Li₄H¹²⁺ as a centred square, lowest π state: a lower bound from the local energy, built term by term

An electron moves around these fixed nuclei, with positions (x, y, z) in bohr:
  1: charge 1 at (0, 0, 0)
  2: charge 3 at (2.8, 0, 0)
  3: charge 3 at (0, 2.8, 0)
  4: charge 3 at (−2.8, 0, 0)
  5: charge 3 at (0, −2.8, 0)
E is the lowest level that is odd in z. In atomic units, without the constant repulsion between the nuclei, H = −∇²/2 + V, where V is the sum over the nuclei of −(charge)/(distance from the nucleus). The lowest such state is χ = z times a positive function, as it has no nodes beyond those that its symmetry forces. Since ∇²χ = 0, ∇²(χf) = χΔf, where Δf = ∇²f + 2∇χ·∇f/χ.
A variational calculation with many Gaussians gives E ≈ −3.809 (computed). The task is to prove a lower bound without a basis set.

Terms that are alike share a coefficient, and are written as sums:
  Σ is over all the nuclei
  Σ_A is over nucleus 1
  Σ_B is over nuclei 2, 3, 4 and 5
  Σ_K is over the pairs (1, 2), (1, 3), (1, 4) and (1, 5), 2.8 apart
  Σ_L is over the pairs (2, 3), (2, 5), (3, 4) and (4, 5), 4.0 apart
  Σ_T is over the triples (1, 2, 3), (1, 2, 5), (1, 3, 4) and (1, 4, 5)
Inside a sum, a, b and d are the electron's distances from the first, second and third nucleus. So |∇a| = 1 and Δa = 4/a, and c = ∇a·∇b is the cosine of the angle between the directions to the two nuclei. Also r² = x² + y² + z².

The local energy of φ = χ exp(−S) is
  W = Hφ/φ = V + ΔS/2 − |∇S|²/2.
For any state ψ of this symmetry, integration by parts gives ⟨ψ|H − W|ψ⟩ = ∫|∇ψ − ψ∇φ/φ|²/2 ≥ 0, so E ≥ inf W (Barta's inequality). Here S must be finite inside the region. It may have cusps, but no kink across a surface, which would add a delta function to W. W is concave in the coefficients of S, so optimizing them is a convex problem with one constraint for each configuration, and only a few constraints are active. Adding a multiple of f to S changes W at the rate Δf/2 − ∇S·∇f. It can raise the best bound by at most its coefficient times the sum of these rates, weighted by the active constraints' Lagrange multipliers. Limits are for ε → 0⁺. Where W diverges, the constraint is that its leading coefficient is not negative, and the rates are those of that coefficient. The rates use the printed coefficients. Multipliers and optimized values are only computed. The multipliers add up to 1, apart from those where W diverges, and negligible ones are left out. “Proved” means that W ≥ the bound was verified for all configurations by interval arithmetic on boxes, with 1/r as a coordinate far away, and with each pole bounded through its coefficient. Proved bounds are rounded down, and the gaps and their percentages come from the bounds and E as printed.

Start with S = α Σ_A(a) + β Σ_B(a), a product of orbitals on all the nuclei. W's poles at the nuclei must not be negative, so α ≥ 1/2 and β ≥ 3/2. But far away all the ∇a are parallel, so |∇S|² tends to at least 169/4, and the best bound is only −169/8. S needs each cusp only near its own nucleus.

Each new term comes from a scan of simple ones, with additive constants sized from the variational calculation. Every candidate in turn is added, with all the coefficients roughly optimized, and one is picked by how close its bound comes to the computed E, with a penalty for a long formula. The other candidates shown are sampled afterwards, favouring those that gain, but leaving out any that beat it or nearly tie. Pairs of the candidates shown are tried too, though some may be skipped. A pair is kept only if it looks clearly better than those tried that include the term picked and have no tiny coefficient. The search also tries dropping a term that it added earlier, or changing any additive constant in it. These tries are reported only when they are adopted.

Round 1. About 140 candidates are tried for a term γf, including these:
  f = z²/√(10 + r²), Δf = −9z²/((10 + r²)√(10 + r²)) + 3r²z²/((10 + r²)²√(10 + r²)) + 6/√(10 + r²).
  f = ln(1.5 Σ_A(exp(−0.8a)) + Σ_B(exp(−0.8a))).
  f = ln(30 Σ_A(exp(−0.8a)) + Σ_B(exp(−0.8a))).
  f = Σ_K(1/(a² + b²)), Δf = Σ_K(−20/(a² + b²)² + 8a²/(a² + b²)³ + 8b²/(a² + b²)³ + 16abc/(a² + b²)³).
With all the coefficients optimized again:
  f | best γ | bound
  z²/√(10 + r²) | no gain (meaning under about 1% of what is left to gain)
  ln(1.5 Σ_A(exp(−0.8a)) + Σ_B(exp(−0.8a))) | −2.2 | −3.87
  ln(30 Σ_A(exp(−0.8a)) + Σ_B(exp(−0.8a))) | −10 | −4.17
  Σ_K(1/(a² + b²)) | no gain
Keep ln(1.5 Σ_A(exp(−0.8a)) + Σ_B(exp(−0.8a))), so that S = α Σ_A(a) + β Σ_B(a) + γ ln(1.5 Σ_A(exp(−0.8a)) + Σ_B(exp(−0.8a))).
With γ = −2.2, β = 0.31 and α = −0.66, E ≥ −3.875 is proved, which leaves a gap of 0.066 to the computed E.
At the optimum, the active constraints are:
  (1) (1.6, 0, 1), 1.6 from nucleus 2: multiplier 0.81
  (2) (0, 4.1, 0), 1.3 from nucleus 3: multiplier 0.19

Round 2. About 130 candidates are tried for a term δf, including these:
  f = ln(Σ(1/(5 + a²))), for which, with m for the sum, ∇m = Σ((−2a/(5 + a²)²)∇a), Δm = Σ(8a²/(5 + a²)³ − 10/(5 + a²)²) and Δf = Δm/m − |∇m|²/m².
  f = Σ_K((a − b)²/(a + b)²), Δf = Σ_K(8(a − b)/(a(a + b)²) − 8(a − b)/(b(a + b)²) + 4(1 − c)/(a + b)² − 8(a − b)²/(a(a + b)³) − 8(a − b)²/(b(a + b)³) + 12(1 + c)(a − b)²/(a + b)⁴).
  f = ln(Σ(1/(1 + a²))), for which, with m for the sum, ∇m = Σ((−2a/(1 + a²)²)∇a), Δm = Σ(8a²/(1 + a²)³ − 10/(1 + a²)²) and Δf = Δm/m − |∇m|²/m².
  f = Σ_B(ln(3 + a²)), Δf = Σ_B(10/(3 + a²) − 4a²/(3 + a²)²).
With all the coefficients optimized again:
  f | rates at (1), (2) | weighted sum | best δ | bound
  ln(Σ(1/(5 + a²))) | −0.13, 0.37 | −0.035 | −0.68 | −3.852
  Σ_K((a − b)²/(a + b)²) | 0.22, 0.22 | 0.22 | 0.043 | −3.864
  ln(Σ(1/(1 + a²))) | −0.072, 0.76 | 0.086 | 0.15 | −3.863
  Σ_B(ln(3 + a²)) | 0.57, −1.9 | 0.10 | 0.25 | −3.854
Keep ln(Σ(1/(5 + a²))), so that S = α Σ_A(a) + β Σ_B(a) + γ ln(1.5 Σ_A(exp(−0.8a)) + Σ_B(exp(−0.8a))) + δ ln(Σ(1/(5 + a²))).
With δ = −0.68, γ = −1.88, β = 0.306 and α = −0.67, E ≥ −3.854 is proved, which leaves a gap of 0.045.
At the optimum, the active constraints are:
  (1) (0, 1.6, 1.5), 1.9 from nucleus 3: multiplier 0.64
  (2) (0, 1.5, 0), 1.3 from nucleus 3: multiplier 0.24
  (3) (0, 4.2, 0), 1.4 from nucleus 3: multiplier 0.12
  (4) (2.8 + ε, 0, 0), on nucleus 2: εW → 2β − 1.27γ − 3 (to three digits), multiplier 0.038
  (5) (ε, 0, 0), on nucleus 1: εW → 2α − 1.25γ − 1 (to three digits), multiplier 0.0028

Round 3. About 120 candidates are tried for a term ηf, including these:
  f = Σ_A(ln(2 + a)), Δf = Σ_A(4/(a(2 + a)) − 1/(2 + a)²).
  f = Σ_T(1/(a + b + d)).
  f = x²y²/(10 + r²)³, Δf = 2x²/(10 + r²)³ + 2y²/(10 + r²)³ − 78x²y²/(10 + r²)⁴ + 48r²x²y²/(10 + r²)⁵.
  f = ln(Σ(1/(1 + a)²)), for which, with m for the sum, ∇m = Σ((−2/(1 + a)³)∇a), Δm = Σ(6/(1 + a)⁴ − 8/(a(1 + a)³)) and Δf = Δm/m − |∇m|²/m².
With all the coefficients optimized again:
  f | rates at (1), (2), (3), (4), (5) | weighted sum | best η | bound
  Σ_A(ln(2 + a)) | −0.0688, 0.343, −0.287, 0, 1 | 0.0066 | 0.31 | −3.852
  Σ_T(1/(a + b + d)) | 0.045, −0.23, 0.12, −0.088, −0.26 | −0.016 | −0.080 | −3.852
  x²y²/(10 + r²)³ | 0.00079, 0.0012, 0.00084, 0, 0 | 0.00089 | 24 | −3.836
  ln(Σ(1/(1 + a)²)) | 0.19, −0.51, 0.74, −3.4, −3.1 | −0.050 | −0.076 | −3.851
Keep x²y²/(10 + r²)³, so that S = α Σ_A(a) + β Σ_B(a) + γ ln(1.5 Σ_A(exp(−0.8a)) + Σ_B(exp(−0.8a))) + δ ln(Σ(1/(5 + a²))) + ηx²y²/(10 + r²)³.
With η = 24, δ = −0.6, γ = −1.88, β = 0.31 and α = −0.665, E ≥ −3.837 is proved, which leaves a gap of 0.028.

Round 4. About 120 candidates are tried for a term ζf, including these:
  f = Σ_T(abd/(a + b + d)²).
  f = Σ_K(a/(2 + b)), Δf = Σ_K(4/(a(2 + b)) − 4a/(b(2 + b)²) − 2c/(2 + b)² + 2a/(2 + b)³).
  f = Σ_K((a − b)⁴), Δf = Σ_K(16(a − b)³/a − 16(a − b)³/b + 24(1 − c)(a − b)²).
  f = √(10 + r²), Δf = 5/√(10 + r²) − r²/((10 + r²)√(10 + r²)).
  f = ln(Σ(exp(−1.2a))), for which, with m for the sum, ∇m = Σ((−1.2 exp(−1.2a))∇a), Δm = Σ((1.44 − 4.8/a) exp(−1.2a)) and Δf = Δm/m − |∇m|²/m².
With all the coefficients optimized again:
  f | best ζ | bound
  Σ_T(abd/(a + b + d)²) | −0.087 | −3.8352
  Σ_K(a/(2 + b)) | 0.081 | −3.8350
  Σ_K((a − b)⁴) | −0.00028 | −3.8314
  √(10 + r²) | no gain
  ln(Σ(exp(−1.2a))) | 0.15 | −3.8283
Some of their pairs, including the one that looked best, as ζf + κg:
  f | g | best ζ, κ | bound
  Σ_K((a − b)⁴) | √(10 + r²) | −0.00043, 0.15 | −3.8305
  Σ_T(abd/(a + b + d)²) | Σ_K((a − b)⁴) | −0.34, −0.00054 | −3.8228
  √(10 + r²) | ln(Σ(exp(−1.2a))) | −0.059, 0.15 | −3.8279
  Σ_K(a/(2 + b)) | ln(Σ(exp(−1.2a))) | 0.059, 0.17 | −3.8267
Keep Σ_T(abd/(a + b + d)²) and Σ_K((a − b)⁴), so that S = α Σ_A(a) + β Σ_B(a) + γ ln(1.5 Σ_A(exp(−0.8a)) + Σ_B(exp(−0.8a))) + δ ln(Σ(1/(5 + a²))) + ηx²y²/(10 + r²)³ + ζ Σ_T(abd/(a + b + d)²) + κ Σ_K((a − b)⁴).
With κ = −0.00053, ζ = −0.34, η = 22, δ = −0.3, γ = −2.026, β = 0.337 and α = −0.606, E ≥ −3.8233 is proved, which leaves a gap of 0.014.
At the optimum, the active constraints are:
  (1) (0, 0, 1.8), 1.8 from nucleus 1: multiplier 0.457
  (2) (0, 1.84, 0), 0.96 from nucleus 3: multiplier 0.26
  (3) (1.2, 3.5, 0), 1.4 from nucleus 3: multiplier 0.2
  (4) (0, 2.5, 1.4), 1.4 from nucleus 3: multiplier 0.08
  (5) (0, 0, 0.13), 0.13 from nucleus 1: multiplier 0.003
  (6) (2.8 + ε, 0, 0), on nucleus 2: εW → 2β − 1.27γ + 0.971ζ − 176κ − 3 (to three digits), multiplier 0.0016

Round 5. About 100 candidates are tried for a term νf, including these:
  f = Σ_L((a − b)²), Δf = Σ_L(20 − 8a/b − 8b/a − 4c).
  f = x²y²/(10 + r²)², Δf = 2x²/(10 + r²)² + 2y²/(10 + r²)² − 52x²y²/(10 + r²)³ + 24r²x²y²/(10 + r²)⁴.
  f = ln(0.5 Σ_A(exp(−1.5a)) + Σ_B(exp(−1.5a))).
  f = Σ_K(1/(a + b)), Δf = Σ_K(−4/(a(a + b)²) − 4/(b(a + b)²) + 4(1 + c)/(a + b)³).
  f = Σ_B(ln(1 + a²)), Δf = Σ_B(10/(1 + a²) − 4a²/(1 + a²)²).
One more from the sample is left out, because its weighted sum of rates is unreliable.
With all the coefficients optimized again:
  f | rates at (1), (2), (3), (4), (5), (6) | weighted sum | best ν | bound
  Σ_L((a − b)²) | 5.66, −2.50, −10.4, −0.0415, 7.98, −31.7 | −0.17 | no gain
  x²y²/(10 + r²)² | 0, 0.019, −0.061, 0.019, 0, 0 | −0.0057 | −0.74 | −3.8201
  ln(0.5 Σ_A(exp(−1.5a)) + Σ_B(exp(−1.5a))) | 0.72, −2.0, 0.69, 0.19, −19, −3.0 | −0.10 | −0.047 | −3.8197
  Σ_K(1/(a + b)) | 0.15, −0.55, 0.19, 0.13, −6.9, −0.26 | −0.047 | −0.030 | −3.8219
  Σ_B(ln(1 + a²)) | −0.59, 2.8, −1.7, −0.73, 1.4, 0 | 0.064 | 0.0094 | −3.8225
Keep ln(0.5 Σ_A(exp(−1.5a)) + Σ_B(exp(−1.5a))), so that S = α Σ_A(a) + β Σ_B(a) + γ ln(1.5 Σ_A(exp(−0.8a)) + Σ_B(exp(−0.8a))) + δ ln(Σ(1/(5 + a²))) + ηx²y²/(10 + r²)³ + ζ Σ_T(abd/(a + b + d)²) + κ Σ_K((a − b)⁴) + ν ln(0.5 Σ_A(exp(−1.5a)) + Σ_B(exp(−1.5a))).
With ν = −0.05, κ = −0.00084, ζ = −0.66, η = 21, δ = 0.1, γ = −2.117, β = 0.3527 and α = −0.511, E ≥ −3.8201 is proved, which leaves a gap of 0.011.

So far, S = −0.511 Σ_A(a) + 0.3527 Σ_B(a) − 2.117 ln(1.5 Σ_A(exp(−0.8a)) + Σ_B(exp(−0.8a))) + 0.1 ln(Σ(1/(5 + a²))) + 21x²y²/(10 + r²)³ − 0.66 Σ_T(abd/(a + b + d)²) − 0.00084 Σ_K((a − b)⁴) − 0.05 ln(0.5 Σ_A(exp(−1.5a)) + Σ_B(exp(−1.5a)))
gives E ≥ −3.8201. The gap is 0.29% of the binding energy, −E.

The search went further. Those steps are left out, as each gained little or was not proved, but they did lead to a better bound. The best one proved is E ≥ −3.8174, which leaves a gap of 0.0084, and comes from
  S = −0.5156 Σ_A(a) + 0.3587 Σ_B(a) − 2.075 ln(1.5 Σ_A(exp(−0.8a)) + Σ_B(exp(−0.8a))) + 18x²y²/(10 + r²)³ − 0.65 Σ_T(abd/(a + b + d)²) − 0.0009 Σ_K((a − b)⁴) − 0.05 ln(0.5 Σ_A(exp(−1.5a)) + Σ_B(exp(−1.5a))) + 0.38 Σ_L(1/(a² + b²)) − 0.03 Σ_K(1/(a + b)).